CN¹²⁺ at a bond length of 1, 4pπ state: a lower bound for an excited state, by cutting at its nodes

An electron moves around two fixed nuclei on the z axis: A, of charge 7, at z = −0.5, and B, of charge 6, at z = 0.5. Its distances are a from A and b from B. In atomic units, without the constant Coulomb energy between A and B,
  H = −∇²/2 + V, with V = −7/a − 6/b.
Use the prolate spheroidal coordinates λ = a + b and μ = a − b, and let p = λ² − μ², so that λ ≥ 1, −1 ≤ μ ≤ 1 and V = 2μ/p − 26λ/p. The eigenfunctions with angular momentum 1 about the axis can be taken to be (x + iy) times a function of λ times a function of μ. E is the energy of the one with two nodes in λ and no nodes in μ, named here by its united-atom limit. Numerically, E ≈ −3.97647 (computed). The task is to prove E ≥ −3.98 without a basis set.

With the factor x + iy taken out, 0.5p(H + 3.98) acts as the sum of
  L = −(λ² − 1)∂²/∂λ² − 4λ∂/∂λ + 1.99λ² − 13λ and
  M = −(1 − μ²)∂²/∂μ² + 4μ∂/∂μ + μ − 1.99μ².
Let F be L's eigenvalue with two nodes, and G be M's with no nodes. If −3.98 is replaced by a higher energy, F + G falls, because p > 0, and it vanishes at E. So the claim is that F + G ≥ 0. Numerically F ≈ 0.4964 and G ≈ −0.4783, so the two lower bounds can afford to lose 0.0181 between them.

To bound an eigenvalue with n nodes, cut the range at any n points. Vanishing there is n conditions, so by the min–max principle the eigenvalue is at least the lowest of the pieces' own lowest eigenvalues, for functions that vanish at the cuts. Nothing is lost if the cuts are at the true nodes. By Barta's inequality, a piece's lowest eigenvalue is at least the infimum of w = Lφ/φ, or Mφ/φ, for any smooth φ that is positive inside it. Take φ to be exp(−S) times a factor that vanishes at the cuts, with separate coefficients in S on each piece. Each round works on one variable, and first tries moving its cuts, if any are free to move. If there are none, or that wins back too little of the loss, it adds a term instead. The terms to try are drawn at random from a short list, with some constants sized from the computed mean of λ on its outermost piece. They are judged by the total over the pieces, since moving the cuts can share out a gain. Optimized values are only computed. The losses come from the printed numbers, as does the final percentage, which is rounded up.

A hydrogen-like 4p orbital with this energy has its radial nodes at r ≈ 0.4898 and 1.282. At that distance from the axis in the midplane, λ = √(1 + 4r²), so first cut at λ = 1.4 and 2.8. With only λ in S, some piece has no bound (computed), so include ln(λ) too.
On 1 ≤ λ ≤ 1.4, with φ = (1.4 − λ) exp(−αλ − β ln(λ)),
  w = −β(λ² − 1)/λ² + 4β + (4α − 13)λ + 1.99λ² − 2β(λ² − 1)/(λ(1.4 − λ)) − 2α(λ² − 1)/(1.4 − λ) + 4λ/(1.4 − λ) − (β/λ + α)²(λ² − 1).
The best choice is α ≈ 3.33 and β ≈ −0.742, for which inf w ≈ 9.3.
On 1.4 ≤ λ ≤ 2.8, with φ = (2.8 − λ)(λ − 1.4) exp(−αλ − β ln(λ)),
  w = −β(λ² − 1)/λ² + 4β + (4α − 13)λ + 1.99λ² + 2β(4.2 − 2λ)(λ² − 1)/(λ(2.8 − λ)(λ − 1.4)) − (2 + 16.8λ − 10λ²)/((2.8 − λ)(λ − 1.4)) + 2α(4.2 − 2λ)(λ² − 1)/((2.8 − λ)(λ − 1.4)) − (β/λ + α)²(λ² − 1).
The best choice is α ≈ 0.351 and β ≈ 2.60, for which inf w ≈ −1.9.
On λ ≥ 2.8, with φ = (λ − 2.8) exp(−αλ − β ln(λ)),
  w = −β(λ² − 1)/λ² + 4β + (4α − 13)λ + 1.99λ² + 2β(λ² − 1)/(λ(λ − 2.8)) + 2α(λ² − 1)/(λ − 2.8) − 4λ/(λ − 2.8) − (β/λ + α)²(λ² − 1).
The best choice is α ≈ 1.409 and β ≈ −1.571, for which inf w ≈ −5.8.

μ needs no cut.
On −1 ≤ μ ≤ 1, with φ = exp(−αμ),
  w = −α²(1 − μ²) + (1 − 4α)μ − 1.99μ².
The best choice is α ≈ 0.250, for which inf w ≈ −1.99.

Round 1. The bounds lose 6.3 on F and 1.5 on G, so work on F. The lowest piece is λ ≥ 2.8. A piece's level rises as it shrinks, so adjust the cuts numerically, towards equal bounds. Rounded, the new cuts are at λ = 1.728 and 3.401, and inf w on the pieces is 0.218, 0.234 and 0.225.

Round 2. The bounds lose 0.28 on F and 1.5 on G, so work on G. The best S is about 0.25μ, for which w is −1.6, −0.5, −0.1, −0.4 and −1.3 at μ = −0.9, −0.5, 0, 0.4 and 0.8. Try another term in S:
  term | inf w
  μ³ | −1.990
  ln(2 + μ) | −0.748
  ln(1 + μ²) | −0.711
Keep ln(1 + μ²), so that S = αμ + β ln(1 + μ²).

Round 3. The bounds lose 0.28 on F and 0.23 on G, so work on F. An attempt to move the cuts gains little. The piece whose bound is furthest below its own computed level is λ ≥ 3.401, where the best S is about 1.4106λ − 2.06 ln(λ), for which w is 30.09, 1.12, 0.48, 4.27 and 12.70 at λ = 3.5, 4.2, 5.5, 8.9 and 15.5. Try another term in S:
  term | inf w on each piece
  ln(1 + λ) | 0.272, 0.252, 0.964
  λ² | 0.276, 0.248, 0.225
  1/λ | 0.270, 0.253, 0.976
On the unbounded piece, λ² or λ³ would send w to −∞, so neither is ever used there, and the last entry in such a row is just the old bound.
Keep 1/λ, which has the highest total, so that S = αλ + β ln(λ) + γ/λ.

Round 4. The bounds lose 0.24 on F and 0.23 on G, so work on F. The lowest piece is 1.728 ≤ λ ≤ 3.401. A piece's level rises as it shrinks, so adjust the cuts numerically, towards equal bounds. Rounded, the new cuts are at λ = 1.7154 and 3.362, and inf w on the pieces is 0.4793, 0.4795 and 0.4800.

Round 5. The bounds lose 0.017 on F and 0.23 on G, so work on G. The best S is about 0.25μ − 0.32 ln(1 + μ²), for which w is −0.53, −0.41, −0.70, −0.30 and −0.31 at μ = −0.9, −0.5, 0, 0.4 and 0.8. Try another term in S:
  term | inf w
  ln(2 − μ) | −0.5883
  μ⁴ | −0.5060
  μ² | −0.5103
  μ⁶ | −0.5478
Keep μ⁴, so that S = αμ + β ln(1 + μ²) + γμ⁴.

Round 6. The bounds lose 0.017 on F and 0.028 on G, so work on G. The best S is about 0.2791μ − 0.21094 ln(1 + μ²) − 0.06μ⁴, for which w is −0.321, −0.500, −0.500, −0.437 and −0.502 at μ = −0.9, −0.5, 0, 0.4 and 0.8. Try another term in S:
  term | inf w
  μ⁶ | −0.5012
  1/(2 − μ) | −0.4976
  μ² | −0.5016
Keep 1/(2 − μ), so that S = αμ + β ln(1 + μ²) + γμ⁴ + δ/(2 − μ).

Round 7. The bounds lose 0.017 on F and 0.019 on G, so work on G. The best S is about 0.3372μ − 0.1819 ln(1 + μ²) − 0.047μ⁴ − 0.21/(2 − μ), for which w is −0.413, −0.477, −0.497, −0.471 and −0.447 at μ = −0.9, −0.5, 0, 0.4 and 0.8. Try another term in S:
  term | inf w
  μ³ | −0.4934
  1/(2 + μ) | −0.4855
  ln(2 − μ) | −0.4877
Keep 1/(2 + μ), so that S = αμ + β ln(1 + μ²) + γμ⁴ + δ/(2 − μ) + η/(2 + μ).

Round 8. The bounds lose 0.017 on F and 0.0072 on G, so work on F. An attempt to move the cuts gains little. The piece whose bound is furthest below its own computed level is λ ≥ 3.362, where the best S is about 1.32553λ − 0.49 ln(λ) + 5.7/λ, for which w is 2.545, 0.485, 0.491, 1.348 and 15.176 at λ = 3.5, 4.1, 5.5, 8.8 and 15.4. Try another term in S:
  term | inf w on each piece
  1/(5 + λ) | 0.4869, 0.4799, 0.4803
  λ² | 0.4875, 0.4798, 0.4800
  ln(1 + λ) | 0.4865, 0.4799, 0.5021
  1/(1 + λ) | 0.4883, 0.4799, 0.4996
Keep ln(1 + λ), which has the highest total, so that S = αλ + β ln(λ) + γ/λ + δ ln(1 + λ).

Round 9. The bounds lose 0.017 on F and 0.0072 on G, so work on F. The lowest piece is 1.7154 ≤ λ ≤ 3.362. A piece's level rises as it shrinks, so adjust the cuts numerically, towards equal bounds. Rounded, the new cuts are at λ = 1.7152 and 3.361, and inf w on the pieces is 0.4899, 0.4895 and 0.4894.

The bounds are now about 0.4894 and −0.4855, whose sum is safely positive. So it is enough to prove F ≥ 0.487 and G ≥ −0.487. On each piece, try subsets of the terms, and keep the fewest that leave room for rounding. Round their coefficients one at a time, optimizing the rest again. With these rounded coefficients, each piece's inequality is one for a polynomial on an interval, and is proved by Bernstein subdivision:
  1 ≤ λ ≤ 1.7152: φ = (1.7152 − λ) exp(−S) with S = 3.9267λ + 6.75 ln(λ) + 1.7/λ − 15 ln(1 + λ) gives w ≥ 0.487
  1.7152 ≤ λ ≤ 3.361: φ = (3.361 − λ)(λ − 1.7152) exp(−S) with S = 1.4003λ − 0.53 ln(λ) − 0.2/λ gives w ≥ 0.487
  λ ≥ 3.361: φ = (λ − 3.361) exp(−S) with S = 1.4106λ + 18.111 ln(λ) + 17.5/λ − 20 ln(1 + λ) gives w ≥ 0.487
  −1 ≤ μ ≤ 1: φ = exp(−S) with S = 0.341μ + 0.1265 ln(1 + μ²) + 0.142μ⁴ − 1.42/(2 − μ) − 1.2/(2 + μ) gives w ≥ −0.487
Hence F + G ≥ 0, and E ≥ −3.98, which is within 0.089% of the computed E.